Adsorbed layer on the Lieb lattice, with V₁, V₂, V₃, V₃′, ε_A and ε_B

The infinite Lieb lattice consists of the integer points (x, y) with no odd coordinate (type A) or one (type B), with metric R² = x² + y². Each site has an occupation n = 0 or 1, and H = Σ V nᵢnⱼ, counting each pair once, with couplings labelled by symmetry class. A particle also costs ε_A on type A and ε_B on type B. The particles model adatoms on the top (A) and bridge (B) sites of an fcc(100) face, ignoring any lower symmetry of the substrate.

class | R² | example | pairs per site
1 | 1 | (0,0) to (1,0), A–B | 4/3
2 | 2 | (1,0) to (0,1), B–B | 4/3
3 | 4 | (0,0) to (2,0), A–A | 2/3
3′ | 4 | (−1,0) to (1,0), B–B, a site at its midpoint | 2/3

Bound the least energy per site E₀ at each coverage θ from 0 to 1, for (V₁, V₂, V₃, V₃′, ε_A, ε_B) = (8, 3, −8, 5, 0, 3), (10, 3, 3, 2, 9, 0) and (3, 1, 1, 1, 0, 1).

With spatial averages θ = ⟨n⟩ and P = ⟨nᵢnⱼ⟩, the energy per site is E = (4/3)V₁P₁ + (4/3)V₂P₂ + (2/3)V₃P₃ + (2/3)V₃′P₃′ + (1/3)ε_A θ_A + (2/3)ε_B θ_B. An inequality that holds in every state of a small cluster can be averaged over all the cluster's symmetry images. That makes it a linear constraint on these moments in any configuration, periodic or not. Below, a, b, c, … are the values on a cluster's sites, in order, and brackets give the classes of their pairs. Coexisting domains of two structures attain the chord between their points (θ, E). Kanamori's method proves a chord to be E₀ by writing E minus the chord as a sum of nonnegative terms. Overall θ = (θ_A + 2θ_B)/3.

For (8, 3, −8, 5, 0, 3), E = 2θ_B + (32/3)P₁ + 4P₂ − (16/3)P₃ + (10/3)P₃′. A search of periodic cells suggests these structures, with moments (θ_A, θ_B, P₁, P₂, P₃, P₃′):
I: the empty lattice; (0, 0, 0, 0, 0, 0); θ = 0, E = 0
II: particles on type A and vacancies on type B; (1, 0, 0, 0, 1, 0); θ = 1/3, E = −16/3
III: particles only at (0,0), (1,0), (0,2), with periods (2,2), (2,−2) (6-site √2×√2 cell); (1, 1/4, 1/4, 0, 1, 0); θ = 1/2, E = −13/6
IV: vacancies only where x + y ≡ 1 mod 4 (6-site √2×√2 cell); (1, 1/2, 1/2, 1/4, 1, 0); θ = 2/3, E = 2
V: vacancies only at (0,1), with periods (2,2), (2,−2) (6-site √2×√2 cell); (1, 3/4, 3/4, 1/2, 1, 1/2); θ = 5/6, E = 47/6
VI: the full lattice; (1, 1, 1, 1, 1, 1); θ = 1, E = 44/3

On the pair a (0,0), b (2,0) [types AA; in class 3], L₁ = ⟨b(1−a)⟩ = θ_A − P₃ ≥ 0.
Chord I–II is exact, as E + 16θ = (16/3)L₁ + (38/3)θ_B + (32/3)P₁ + 4P₂ + (10/3)P₃′ ≥ 0.
On (0,0), (1,0) [types AB; in class 1], L₂ = ⟨(1−a)(1−b)⟩ = 1 − θ_A − θ_B + P₁ ≥ 0.
Chord II–III is exact, as E − (19θ − 35/3) = (13/3)L₁ + (32/3)L₂ + 4P₂ + (1 − P₃) + (10/3)P₃′ ≥ 0.
On the square a (0,−1), b (−1,0), c (1,0), d (0,1) [types BBBB; ab, ac, bd, cd in class 2; ad, bc in 3′], the integer N = a+b+c+d has ⟨N⟩ = 4θ_B and ⟨N²⟩ = 4θ_B + 8P₂ + 4P₃′, so (N−1)(N−2) ≥ 0 gives L₃ = 1 − 4θ_B + 4P₂ + 2P₃′ ≥ 0.
Chord III–IV is exact, as E − (25θ − 44/3) = (7/3)L₁ + (32/3)L₂ + L₃ + 3(1 − P₃) + (4/3)P₃′ ≥ 0.
On (−1,0), (1,0) [types BB; in class 3′], L₄ = ⟨(1−a)(1−b)⟩ = 1 − 2θ_B + P₃′ ≥ 0.
On the sites of L₃, N = a+b+c+d has ⟨N⟩ = 4θ_B and ⟨N²⟩ = 4θ_B + 8P₂ + 4P₃′, so (N−2)(N−3) ≥ 0 gives L₅ = 3 − 8θ_B + 4P₂ + 2P₃′ ≥ 0.
Chord IV–V is exact, as E − (35θ − 64/3) = (32/3)L₂ + (4/3)L₄ + L₅ + (1 − θ_A) + (16/3)(1 − P₃) ≥ 0.
On (1,0), (0,1) [types BB; in class 2], L₆ = ⟨(1−a)(1−b)⟩ = 1 − 2θ_B + P₂ ≥ 0.
Chord V–VI is exact, as E − (41θ − 79/3) = (32/3)L₂ + (10/3)L₄ + 4L₆ + 3(1 − θ_A) + (16/3)(1 − P₃) ≥ 0.

So at chemical potential μ the ground state has θ = 1/3 for −16 < μ < 19, θ = 1/2 for 19 < μ < 25, θ = 2/3 for 25 < μ < 35 and θ = 5/6 for 35 < μ < 41. A linear program at fixed θ also bounds E₀, starting from the range that the one-site moments leave each term alone (Fréchet's inequalities). The table gives its bound at the θ of II, III, IV and V as larger clusters are admitted, and the worst gap there, relative to the 200/27 by which II beats a random arrangement with the same θ, which has E = 56/27.

θ | 1/3 | 1/2 | 2/3 | 5/6 | gap
each term alone (Fréchet) | −16/3 | −13/6 | 1 | 47/6 | 14%
plus L on ≤ 4 sites | −16/3 | −13/6 | 2 | 47/6 | 0

For (10, 3, 3, 2, 9, 0), E = 3θ_A + (40/3)P₁ + 4P₂ + 2P₃ + (4/3)P₃′. The candidates are:
I: θ = 0, E = 0
VII: particles only at (0,1), with periods (2,2), (2,−2) (6-site √2×√2 cell); (0, 1/4, 0, 0, 0, 0); θ = 1/6, E = 0
VIII: particles only where x ≡ 1 mod 2 (3-site cell); (0, 1/2, 0, 0, 0, 1/2); θ = 1/3, E = 2/3
IX: particles only at (1,0), (0,1), (1,2), with periods (2,2), (2,−2) (6-site √2×√2 cell); (0, 3/4, 0, 1/2, 0, 1/2); θ = 1/2, E = 8/3
X: vacancies on type A and particles on type B; (0, 1, 0, 1, 0, 1); θ = 2/3, E = 16/3
XI: vacancies only where x + y ≡ 0 mod 4 (6-site √2×√2 cell); (1/2, 1, 1/2, 1, 0, 1); θ = 5/6, E = 27/2
VI: θ = 1, E = 71/3

Chord I–VII is exact, as E = 3θ_A + (40/3)P₁ + 4P₂ + 2P₃ + (4/3)P₃′ ≥ 0.
Chord VII–VIII is exact, as E − (4θ − 2/3) = (2/3)L₃ + (5/3)θ_A + (40/3)P₁ + (4/3)P₂ + 2P₃ ≥ 0.
On (0,0), (1,0), (0,1) [types ABB; ab, ac in 1; bc in 2], (a+b+c−1)(a+b+c−2) ≥ 0 gives L₇ = 1 − θ_A − 2θ_B + 2P₁ + P₂ ≥ 0.
Chord VIII–IX is exact, as E − (12θ − 10/3) = (2/3)L₅ + (4/3)L₇ + (1/3)θ_A + (32/3)P₁ + 2P₃ ≥ 0.
Chord IX–X is exact, as E − (16θ − 16/3) = (4/3)L₄ + (5/3)L₆ + (7/3)L₇ + (26/3)P₁ + 2P₃ ≥ 0.
Chord X–XI is exact, as E − (49θ − 82/3) = (40/3)L₂ + (4/3)L₄ + 4L₆ + (26/3)(1 − θ_B) + 2P₃ ≥ 0.
On the sites of L₁, L₈ = ⟨(1−a)(1−b)⟩ = 1 − 2θ_A + P₃ ≥ 0.
Chord XI–VI is exact, as E − (61θ − 112/3) = (40/3)L₂ + (4/3)L₄ + 4L₆ + 2L₈ + (50/3)(1 − θ_B) ≥ 0.
So θ = 1/6 for 0 < μ < 4, θ = 1/3 for 4 < μ < 12, θ = 1/2 for 12 < μ < 16, θ = 2/3 for 16 < μ < 49 and θ = 5/6 for 49 < μ < 61.

For (3, 1, 1, 1, 0, 1), E = (2/3)θ_B + 4P₁ + (4/3)P₂ + (2/3)P₃ + (2/3)P₃′. The candidates are:
I: θ = 0, E = 0
XII: particles only where x + y ≡ 0 mod 4 (6-site √2×√2 cell); (1/2, 0, 0, 0, 0, 0); θ = 1/6, E = 0
XIII: particles only at (0,0), (2,2), (0,3), with periods (4,0), (2,4) (12-site cell); (1/2, 1/8, 0, 0, 1/8, 0); θ = 1/4, E = 1/6
XIV: particles only where x − y ≡ 0 mod 3 (9-site cell); (1/3, 1/3, 0, 1/6, 0, 0); θ = 1/3, E = 4/9
XV: particles only at (0,0), (3,0), (2,1), (1,2), (3,2), (0,3), (0,5), with periods (4,−2), (2,4) (15-site √5×√5 cell); (1/5, 3/5, 0, 2/5, 0, 2/5); θ = 7/15, E = 6/5
XVI: particles only at (0,0), (3,0), (2,1), (1,2), (3,2), (0,3), with periods (4,0), (2,4) (12-site cell); (1/4, 5/8, 1/16, 3/8, 0, 3/8); θ = 1/2, E = 17/12
X: θ = 2/3, E = 8/3
XI: θ = 5/6, E = 14/3
VI: θ = 1, E = 22/3

Chord I–XII is exact, as E = (2/3)θ_B + 4P₁ + (4/3)P₂ + (2/3)P₃ + (2/3)P₃′ ≥ 0.
On a (0,0), b (1,0), c (2,0), d (0,1), e (0,2), f (2,2) [types ABABAA], add these lines, whose means follow the arrows:
  f − (a + c + e) → −2θ_A
  −(b + d) → −2θ_B
  2(ab + ad) + bc + de → 6P₁
  2bd → 2P₂
  ac + ae → 2P₃
  be + cd − (bf + df) → 0, in a further class 4, with R² = 5
  ce − af → 0, in a further class 5′, with R² = 8
Over 2⁶ states the least sum is −1, so L₉ = 1 − 2θ_A − 2θ_B + 6P₁ + 2P₂ + 2P₃ ≥ 0.
Chord XII–XIII is exact, as E − (2θ − 1/3) = (1/3)L₉ + 2P₁ + (2/3)P₂ + (2/3)P₃′ ≥ 0.
On (0,0), (1,0), (2,0) [types ABA; ab, bc in 1; ac in 3], (a+b+c−1)(a+b+c−2) ≥ 0 gives L₁₀ = 1 − 2θ_A − θ_B + 2P₁ + P₃ ≥ 0.
On the centred square a (0,−1), b (−1,0), c (0,0), d (1,0), e (0,1) [types BBABB; ac, bc, cd, ce in 1; ab, ad, be, de in 2; ae, bd in 3′], N = a+b+c+d+e has ⟨N⟩ = θ_A + 4θ_B and ⟨N²⟩ = θ_A + 4θ_B + 8P₁ + 8P₂ + 4P₃′, so (N−1)(N−2) ≥ 0 gives L₁₁ = 1 − θ_A − 4θ_B + 4P₁ + 4P₂ + 2P₃′ ≥ 0.
Chord XIII–XIV is exact, as E − ((10/3)θ − 2/3) = (2/9)L₉ + (2/9)L₁₀ + (2/9)L₁₁ + (4/3)P₁ + (2/9)P₃′ ≥ 0.
On the sites of L₁₁, N = a+b+2c+d+e has ⟨N⟩ = 2θ_A + 4θ_B and ⟨N²⟩ = 4θ_A + 4θ_B + 16P₁ + 8P₂ + 4P₃′, so (N−2)(N−3) ≥ 0 gives L₁₂ = 3 − 3θ_A − 8θ_B + 8P₁ + 4P₂ + 2P₃′ ≥ 0.
Chord XIV–XV is exact, as E − ((17/3)θ − 13/9) = (4/9)L₁₀ + (1/3)L₁₂ + (4/9)P₁ + (2/9)P₃ ≥ 0.
On (−1,0), (0,0), (1,0) [types BAB; ab, bc in 1; ac in 3′], (a+b+c−1)(a+b+c−2) ≥ 0 gives L₁₃ = 1 − θ_A − 2θ_B + 2P₁ + P₃′ ≥ 0.
Chord XV–XVI is exact, as E − ((13/2)θ − 11/6) = (2/3)L₇ + (1/3)L₁₀ + (1/6)L₁₂ + (1/3)L₁₃ + (1/3)P₃ ≥ 0.
On the sites of L₁₁, N = a+b+2c+d+e has ⟨N⟩ = 2θ_A + 4θ_B and ⟨N²⟩ = 4θ_A + 4θ_B + 16P₁ + 8P₂ + 4P₃′, so (N−3)(N−4) ≥ 0 gives L₁₄ = 6 − 5θ_A − 12θ_B + 8P₁ + 4P₂ + 2P₃′ ≥ 0.
Chord XVI–X is exact, as E − ((15/2)θ − 7/3) = (2/3)L₇ + (1/3)L₁₀ + (1/3)L₁₃ + (1/6)L₁₄ + (1/3)P₃ ≥ 0.
Chord X–XI is exact, as E − (12θ − 16/3) = (8/3)L₂ + (2/3)L₄ + (4/3)L₆ + (2/3)L₁₀ ≥ 0.
Chord XI–VI is exact, as E − (16θ − 26/3) = 4L₂ + (2/3)L₄ + (4/3)L₆ + (2/3)L₈ + 2(1 − θ_B) ≥ 0.
So θ = 1/6 for 0 < μ < 2, θ = 1/4 for 2 < μ < 10/3, θ = 1/3 for 10/3 < μ < 17/3, θ = 7/15 for 17/3 < μ < 13/2, θ = 1/2 for 13/2 < μ < 15/2, θ = 2/3 for 15/2 < μ < 12 and θ = 5/6 for 12 < μ < 16.

The searches whose results were kept took 0.09 s, with candidate clusters and inequalities already listed.